Spectral gap of a quantum graph with 13 vertices and 17 wires

The wires are AC, EH, GI of length 1; AE, BC, CF, DK, HL, IJ of length 2; BG, CD, DE, HJ of length 3; AB, FG, FJ, IM of length 4. The Hamiltonian is −d²/dx², with ψ continuous and outgoing slopes that add up to zero at each vertex, so λ₁ = 0. Bound the gap λ₂. How far does it fall when a wire is cut at its midpoint?

Bounds are rounded outwards (lower ones down, upper ones up). Percentages and ratios come from the printed bounds.

Cutting DK, HL or IM disconnects the graph, so rearrangement compares it only with an interval of the same length 43 (Nicaise): λ₂ ≥ π²/1849 ≥ 0.00533.

From above, take ψ linear on each wire, with A = −3, B = −1, C = −2, D = −6, E = −4, F = 1, G = 4, H = −3, I = 6, J = 3, K = −7, L = −3, M = 11.

wire | ℓ | ∫ψ′² | ∫ψ | ∫ψ²
AB | 4 | 1 | −8 | 52/3
AC | 1 | 1 | −5/2 | 19/3
AE | 2 | 1/2 | −7 | 74/3
BC | 2 | 1/2 | −3 | 14/3
BG | 3 | 25/3 | 9/2 | 13
CD | 3 | 16/3 | −12 | 52
CF | 2 | 9/2 | −1 | 2
DE | 3 | 4/3 | −15 | 76
DK | 2 | 1/2 | −13 | 254/3
EH | 1 | 1 | −7/2 | 37/3
FG | 4 | 9/4 | 10 | 28
FJ | 4 | 1 | 8 | 52/3
GI | 1 | 4 | 5 | 76/3
HJ | 3 | 12 | 0 | 9
HL | 2 | 0 | −6 | 18
IJ | 2 | 9/2 | 9 | 42
IM | 4 | 25/4 | 34 | 892/3
all | 43 | 54 | −1/2 | 730

With its mean removed, λ₂ ≤ 54/(730 − (−1/2)²/43) = 1032/13951 ≤ 0.07398.

On all such functions, ∫ψ′² − 0.072∫ψ² has the diagonal (1.582, 0.8673, 2.141, 0.9747, 1.689, 0.76, 1.391, 1.689, 1.582, 0.8673, 0.452, 0.452, 0.154) and the off-diagonals −1.012 for ℓ = 1, −0.524 for ℓ = 2, −0.3693 for ℓ = 3 and −0.298 for ℓ = 4. Of its pivots 1.58, 0.811, 0.864, 0.817, 0.928, 0.203, −1.19, 2.27, 1.44, 1.15, 0.163, 0.237, 0.0027, one is negative, so these functions' gap exceeds 0.072. The rest of a general ψ vanishes at the vertices, adds its energy without a cross term, and costs at least π²/16. By Cauchy–Schwarz, 1/λ₂ ≤ 1/0.072 + 16/π², so λ₂ ≥ 0.06447. Dividing the wires into equal elements, the same two arguments give:

length | nodes | lower | upper | width/upper | time
1 | 39 | 0.06800 | 0.06849 | 0.72% | 2 ms
1/2 | 82 | 0.06807 | 0.06820 | 0.19% | 5 ms
1/4 | 168 | 0.068088 | 0.068119 | 0.046% | 20 ms
1/8 | 340 | 0.0680926 | 0.0681001 | 0.011% | 90 ms

On a wire of length ℓ, a solution of energy k² is fixed by its end values, which allows an exact count. The number of levels below k² is Σ⌊kℓ/π⌋ plus the number of negative Gaussian pivots of the vertex matrix with diagonal Σ cot kℓ and off-diagonals −1/sin kℓ.

Here every kℓ is below π, so only the pivots count.

k | pivots, A to M | count
0.26094 | 6.07, 3.11, 3.32, 3.14, 3.57, 0.786, −4.55, 8.57, 5.56, 4.41, 0.630, 0.918, 0.00011 | 1
0.26095 | 6.07, 3.11, 3.32, 3.14, 3.57, 0.786, −4.56, 8.57, 5.56, 4.41, 0.630, 0.918, −2.3×10⁻⁵ | 2

The count alone gives 0.0680896 ≤ λ₂ ≤ 0.0680950, and its lower bound is 13 times the first one. The elements' best lower bound is sharper, so in all 0.0680926 ≤ λ₂ ≤ 0.0680950.

A cut only removes a constraint, so it cannot raise λ₂. The same count is repeated for each wire that lies on a loop.

cut | trial ψ at its vertices | new λ₂ ≥ | new λ₂ ≤ | change of midpoint
HJ | −3, 3 | 0.037983 | 0.037984 | −44%
BG | −1, 4 | 0.044243 | 0.044244 | −35%
CD | −2, −6 | 0.044581 | 0.044582 | −35%
CF | −2, 1 | 0.043343 | 0.043344 | −36%
FG | 1, 4 | 0.059913 | 0.059914 | −12%
IJ | 6, 3 | 0.043131 | 0.043132 | −37%
AB | −3, −1 | 0.064569 | 0.064570 | −5.2%
DE | −6, −4 | 0.053954 | 0.053955 | −21%
FJ | 1, 3 | 0.064740 | 0.064741 | −4.9%
GI | 4, 6 | 0.039026 | 0.039028 | −43%
AC | −3, −2 | 0.065793 | 0.065794 | −3.4%
AE | −3, −4 | 0.060857 | 0.060859 | −11%
BC | −1, −2 | 0.062248 | 0.062249 | −8.6%
EH | −4, −3 | 0.036273 | 0.036274 | −47%

Among these, the largest fall is 47%, for EH.